A two-dimensional donor with Rashba coupling, in an in-plane Zeeman field

In effective atomic units, H = ½p² + 2(σ_xp_y − σ_yp_x) − 2σ_x − 1/r, with Pauli matrices σ. Enclose E, the lowest level with even parity under x → −x combined with σ_x, in the 2D continuum.

Bounds are rounded outwards (lower ones down, upper ones up), and each ε up to which W ≥ 0 is proved is rounded down. Gaps and percentages come from the printed numbers.

Without the attraction, H₀ has the lowest band ½p² − √((2p_y − 2)² + (2p_x)²). At its minimum the spin lies along the field, and the energy is E₀ = −2²/2 − 2 = −4. Below, a label (m, spin) stands for its normalized projection on the mirror sector, so that m = 0 with ↑ has the spinor (|↑⟩ + |↓⟩)/√2.

Absorbing the coupling into a matrix gauge field costs at most (4 + 4)/2, so the diamagnetic inequality gives E ≥ −2 − 4 − 2 = −8. Giving 0.245p² to the attraction puts its lowest level in this sector, n = 1/2, at −2/0.49. Then the band of H₀ − 0.245p² starts at −2²/1.02 − 2 = −302/51. Together, E ≥ −10.004. From above, the trial function e^(−λr) with n, m, spin = 1/2, 0, ↑ has ⟨H⟩ = 0.5λ² − 2λ − 2, and λ = 2 gives E ≤ −4.

To prove E ≥ ε, show that H − ε has no negative eigenvalue. For a share t of the kinetic energy, write H − ε = [t(p² + λ²)/2 − 1/r] + W. The bracket is diagonal in the Sturmians, which are Coulomb functions with the common exponent λ and ⟨1/r⟩ = 1. Its entries are tλn − 1, with n = radial nodes + |m| + ½, so only the first few are negative. If W ≥ 0, then W ≥ WP(PWP)⁻¹PW for any projector P (Aronszajn), and with P on a few Sturmians that leaves a finite matrix. For one function φ, with w = ⟨s, Wφ⟩ on each Sturmian s, the determinant changes sign, so that one negative eigenvalue is lifted, if ⟨φ, Wφ⟩ + Σw²/(tλn − 1) < 0. Sturmians left out of a table have w = 0.

Take t = 0.38, λ = 3.5 and ε = −7.58. Then the band of H₀ − 0.19p² starts at −2²/1.24 − 2 = −162/31. That is at least ε + tλ²/2 = −5.2525, so W ≥ 0. For the single Sturmian φ with n, m, spin = 1/2, 0, ↑,
  Wφ = [1.085/r + 1.455 + 2(σ_xp_y − σ_yp_x) − 2σ_x]φ.
The table has each operator's element between s and φ at λ = 1. By scaling, w is their sum with the weights 1.455/3.5 ≈ 0.415714, 2 and −2/3.5 ≈ −0.571429, plus 1.085 for s = φ.
s (n, m, spin) | overlap | σ_xp_y − σ_yp_x | σ_x | w | tλn − 1 | w²/(tλn − 1)
1/2, 0, ↑ | 1/2 | 0 | 1/2 | 1.0071 | −0.335 | −3.0276
3/2, 0, ↑ | −1/2 | 0 | −1/2 | 0.077858 | 0.995 | 0.00609
3/2, 1, ↓ | 0 | √2/2 | 0 | 1.4142 | 0.995 | 2.0100
The last column and ⟨φ, Wφ⟩ = 1.0071 add up to −0.0044 < 0. That lifts the bracket's only negative entry, so E ≥ −7.58.

A mixture φ = Σ c·s does better, at t = 0.35, λ = 3 and ε = −6.86. Then the band of H₀ − 0.175p² starts at −2²/1.3 − 2 = −66/13. That covers ε + tλ²/2 = −5.285. With ⟨X⟩ for ⟨s, Xφ⟩ at λ = 3,
  w = ⟨s, Wφ⟩ = 1.95·n·c + 2.36⟨1⟩ + 2⟨σ_xp_y − σ_yp_x⟩ − 2⟨σ_x⟩.
s (n, m, spin) | c | ⟨1⟩ | ⟨σ_xp_y − σ_yp_x⟩ | ⟨σ_x⟩ | w | tλn − 1 | w²/(tλn − 1)
1/2, 0, ↑ | 15 | 2.5000 | −3.5355 | 2.5000 | 8.4540 | −0.475 | −150.46
3/2, 0, ↑ | 0 | −2.1667 | 0 | −2.1667 | −0.78001 | 0.575 | 1.06
3/2, 1, ↑ | −1 | −0.50000 | 0 | −2.5000 | 0.89500 | 0.575 | 1.3931
3/2, 1, ↓ | −5 | −2.50000 | 11.3137 | −0.500000 | 3.1024 | 0.575 | 16.739
5/2, 0, ↑ | −1 | −0.83333 | 3.5355 | −0.83333 | 1.8960 | 1.625 | 2.2122
5/2, 1, ↑ | 0 | 0.28868 | 0 | 1.4434 | −2.2055 | 1.625 | 2.9934
5/2, 1, ↓ | 0 | 1.4434 | 0 | 0.28868 | 2.8291 | 1.625 | 4.9254
5/2, 2, ↓ | 0 | 0 | −1.7321 | 0 | −3.4642 | 1.625 | 7.3850
7/2, 0, ↑ | 0 | 0.50000 | 0 | 0.50000 | 0.18000 | 2.675 | 0.0121
7/2, 1, ↓ | 0 | 0 | −1.7321 | 0 | −3.4642 | 2.675 | 4.4862
Here Σ cw = 108.5 and the last column sums to −109.3. Their total is negative, so E ≥ −6.86.

Now P takes all Sturmians with n ≤ N. The upper bound is Rayleigh–Ritz's in the same shells, with its own λ, and both are checked in interval arithmetic.
N | functions | λ | t | lower | upper | gap/binding | seconds, given λ
1/2 | 1 | 3.5 | 0.38 | −7.58 | −4.0 | 1.4 | 0.009
3/2 | 4 | 3.5 | 0.31 | −6.83 | −6.35 | 0.18 | 0.009
5/2 | 9 | 3 | 0.35 | −6.673 | −6.597 | 0.029 | 0.009
9/2 | 25 | 3 | 0.348 | −6.64172 | −6.6399 | 6.9e-4 | 0.01
13/2 | 49 | 3 | 0.348 | −6.641031 | −6.640990 | 1.6e-5 | 0.02
19/2 | 100 | 3 | 0.34 | −6.64101495 | −6.64101481 | 5.3e-8 | 0.02
The binding energy obeys 2.64101481 ≤ E₀ − E ≤ 2.64101495, and relative gaps use its lower end. The earlier lower bounds fall short of the best upper one by 51% (diamagnetic inequality), 127% (shared kinetic energy), 36% (one-function projection) and 8.3% (mixture).

Perturbation theory from −2 adds −2 at first order, and −4 (|m| = 1) at second order. Its total, −8.00, is below the best lower bound by 51% of the binding energy.

Keeping only the lowest angular momenta, at N = 13/2 and the same λ, with t searched afresh:
max abs(m) | its weight in ψ at N = 19/2 (uncertified) | lower | upper
0 | 0.6858 | −7.56 | −3.9
1 | 0.3009 | −6.690 | −6.574
2 | 0.0128 | −6.6426 | −6.6386
3 | 4.3e-4 | −6.641070 | −6.640918
4 | 1.3e-5 | −6.641032 | −6.640988

At N = 13/2 and λ = 3, a small t leaves more Sturmians with tλn < 1, and a large t makes W ≥ 0 fail sooner:
t | 1/(tλ) | W ≥ 0 is proved up to ε = | lower
0.03 | 11.1 | −4.197 | none found
0.09 | 3.70 | −4.603 | −6.64134
0.2 | 1.67 | −5.400 | −6.641086
0.348 | 0.958 | −6.634 | −6.641031
0.67 | 0.498 | −11.076 | −11.08

The best Ritz function's moments (uncertified), with the first trial's in brackets, are ⟨1/r⟩ ≈ 4.76 (4.00), ⟨r⟩ ≈ 0.401 (0.500), ⟨σ_xp_y − σ_yp_x⟩ ≈ −2.50 (0) and ⟨σ_x⟩ ≈ 0.881 (1.00).

Other levels, bounded the same way:
sector | level | lower | upper | level − E ≥ | ≤
odd mirror parity | 1 | −4.6997 | −4.6996 | 1.9413 | 1.9415

The sector's lowest level of H + gσ_x is concave in g, and its slope is the mean ⟨σ_x⟩. So the chords between lower bounds at ±g and E ≤ −6.64101481 enclose that mean.
g | lower at g | lower at −g | mean ≥ | ≤
0.6 | −6.12232069 | −7.17692874 | 0.864 | 0.894
0.06 | −6.58826547 | −6.69393406 | 0.8791 | 0.8820
0.006 | −6.63573227 | −6.64629933 | 0.88042 | 0.88076